Temple's bound with a proved gap for a 12-site piece of the triangular lattice in the Hubbard model

The sites, with one orbital each, lie on a triangular grid:

     1   2
   3       4   5
 6   7   8       9
          10  11  12

The 15 nearest-neighbour bonds are 1–2, 4–5, 6–7–8, 10–11–12, 1–3, 2–4, 3–6, 3–7, 4–8, 5–9, 8–10, 9–11 and 9–12. The Hamiltonian is H = −t Σ hᵢⱼ + U Σ nᵢ↑nᵢ↓, where hᵢⱼ = Σσ (c†ᵢσ cⱼσ + h.c.) hops along a bond. Here t = 1 and U = 3, so energies are in units of t.

With four electrons and total spin 0, this finite lattice model has 1,716 multiplets, with energies E₀ ≤ E₁ ≤ …. We bound E₀ from both sides, using only products of the Hamiltonian with vectors.

Bounds are rounded outwards: lower ones (including Temple's ρ) down, and upper ones (the mean energies) up. Differences and percentages come from the printed numbers.

Temple's inequality says that a state with mean energy m and variance σ² gives E₀ ≥ m − σ²/(ρ − m), provided that m < ρ ≤ E₁. It follows from ⟨(H − E₀)(H − ρ)⟩ ≥ 0. A Ritz value for E₁ is an upper bound, so it can't serve as ρ. But the repulsion is positive, so no level Eⱼ falls as U grows, and at U = 0 all are known. The one-electron levels are −2.5854, −2.2775, −1.5920, −1.2623, −0.7969, 0.2166, 0.5221, 1, 1.2881, 1.5208, 1.6606 and 2.3058. Listing their occupations from the lowest up, the free singlets begin:

level | occupations | energy
E₀ | 22 | −9.7258
E₁ | 211 | −9.0403
E₂ | 121 | −8.7324
E₃ | 2101 | −8.7106
E₄ | 1201 | −8.4027
E₅ | 202 | −8.3548

The free E₁ gives ρ = −9.041, but at U = 3 the best trial state has m = −8.920354, which is above it. So start from E₂ ≥ −8.733 and raise U in steps, with the start and the steps planned from the numerical low spectrum up to the final U. Eⱼ ≥ x means that at most j levels lie below x, so finding i of them in a window under x leaves at most j − i below the window, there and at all larger U. Residuals verify each value to 10⁻⁴ (<0.01 s in all, without the planning).

U | known | eigenvalues found below that | conclusion
0.95 | E₂ ≥ −8.733 | −8.7390 | E₁ ≥ −8.740

So ρ = −8.740 is valid at U = 3. The trial states are Lanczos vectors grown from the free ground singlet, which has Σ⟨nᵢ↑nᵢ↓⟩ = 0.0073 + 0.0022 + 0.0667 + 0.0092 + 0.0088 + 0.0320 + 0.0687 + 0.0198 + 0.0784 + 0.0080 + 0.0738 + 0.0386 = 0.4135, and so m ≈ −9.7258 + 3×0.4135. The tridiagonal matrix begins with −8.49, −0.61, 0.04, 3.17, −0.69 on its diagonal and 1.69, 2.70, 6.61, 3.86 beside it. Lehmann's bound is Temple's for the vector of the same Krylov space that makes it highest. Widths are shares of the 0.435 that m gains in all.

Lanczos steps | m ≥ E₀ | σ² | ρ − m | Temple | width | Lehmann | width
0 | −8.485 | 2.87 | −0.255 | no bound | – | no bound | –
1 | −8.8337 | 0.296 | 0.0937 | −12.0 | 728% | −11.78 | 677%
2 | −8.870 | 0.196 | 0.130 | −10.38 | 347% | −9.79 | 211%
3 | −8.899 | 0.0637 | 0.159 | −9.30 | 92% | −9.17 | 62%
4 | −8.909 | 0.0382 | 0.169 | −9.14 | 53% | −9.03 | 28%
6 | −8.918 | 0.00844 | 0.178 | −8.966 | 11% | −8.943 | 5.7%
8 | −8.92008 | 0.00123 | 0.18008 | −8.9270 | 1.6% | −8.9243 | 0.97%
10 | −8.92030 | 0.000181 | 0.18030 | −8.9214 | 0.25% | −8.92091 | 0.14%
12 | −8.920344 | 0.000039 | 0.180344 | −8.92057 | 0.052% | −8.92046 | 0.027%
15 | −8.920354 | 0.0000040 | 0.180354 | −8.920377 | 0.0053% | −8.920366 | 0.0028%

Taking E₀ ≈ −8.920354, after four steps the upper bound is off by 0.011 and Temple's by 0.22. The inequality allows the admixed states to sit at ρ, 0.180 above E₀, while their typical excitation energy σ²/(m − E₀) is 0.0382/0.011 ≈ 3.5. The numerical E₁ ≈ −8.341 in place of ρ would narrow Temple's last bracket by a factor of 3.21. Temple's last bound is −8.920377, and Lehmann's best gives −8.920366 ≤ E₀ ≤ −8.920354. This singlet is nondegenerate, with the next at least 0.180354 higher.